Proving the ground-state spin of a seven-site cluster with 14 bonds as the repulsion varies

The seven sites have one orbital each, and the 14 bonds are 1–2–…–7, 1–3, 1–4, 1–5, 1–7, 2–4, 2–5, 2–7 and 3–7. The Hamiltonian is H = −t Σ hᵢⱼ + U Σ nᵢ↑nᵢ↓, where hᵢⱼ = Σσ (c†ᵢσ cⱼσ + h.c.) hops along a bond. Here t = −1, so energies are in units of |t|.

E(S) is the finite model's lowest energy with five electrons and total spin S. Which spin is lowest at each point of 4 ≤ U ≤ 12?

Lower bounds are rounded down, intervals where the spin is proved are rounded inwards, and those that contain a crossing outwards. Percentages come from the printed intervals.

The one-electron levels are −2.195, −1.618, −1, −0.821, 0.618, 0.787 and 4.229, so five free electrons leave an open shell, with one in the orbital at −1. Values on a grid prove nothing in between, but each E is a minimum of functions linear in U, and so is concave. It therefore lies above the chord through any two lower bounds, between their points, and below the straight line ⟨H(U)⟩ of any one trial state, whose slope is that state's number of doubly occupied sites. The lower bounds below come from verified Cholesky factorizations (the numbers of multiplets are 490 for S = 1/2 and 224 for S = 3/2; 0.5 s in all), and the lines from the lowest state at each point, rounded upwards.

U | E(1/2) ≥ | line above E(1/2) | E(3/2) ≥ | line above E(3/2) | other spins ≥
4 | −6.7616 | −7.7535 + 0.248U | −6.5890 | −7.2638 + 0.1688U | −5.0164
6 | −6.3739 | −7.2754 + 0.1503U | −6.3253 | −6.9383 + 0.1022U | −5.0164
7 | −6.2394 | −7.0809 + 0.1203U | −6.2338 | −6.8067 + 0.0819U | −5.0164
8 | −6.1309 | −6.9135 + 0.0979U | −6.1599 | −6.6937 + 0.0668U | −5.0164
12 | −5.8524 | −6.4431 + 0.0493U | −5.9690 | −6.3766 + 0.034U | −5.0164

The lines above E(3/2) from U = 8 and 12 meet at U ≈ 9.668, at a height of −6.0479. The nearest rival chord, under E(1/2), is at −6.0148 there and clears both ends too, so S = 3/2 on that whole interval. Between U = 7 and 8, the chord under E(3/2) minus the line −7.0809 + 0.1203U above E(1/2) goes from 0.0050 to −0.0414, which gives S = 1/2 from 7 up to 7.10. Between U = 8 and 7, the chord under E(1/2) minus the line −6.6937 + 0.0668U above E(3/2) goes from 0.0284 to −0.0133, which gives S = 3/2 from 8 down to 7.319. The points were chosen one at a time, each near the middle of a long stretch that was still open. Using every interval's chords and the lines from its two ends, they decide this much:

point added | proved | share of the range left open
4 and 12 | S = 1/2 on (4, 5.01); S = 3/2 on (10.55, 12) | 69%
8 | S = 1/2 on (4, 5.22); S = 3/2 on (7.69, 12) | 31%
6 | S = 1/2 on (4, 6.71); S = 3/2 on (7.49, 12) | 9.8%
7 | S = 1/2 on (4, 7.1); S = 3/2 on (7.23, 12) | 1.6%

The doublet and the quartet cross somewhere in 7.10 ≤ U ≤ 7.23. At U = 7 their lines' slopes are 0.1203 and 0.0819, so raising U favours the quartet.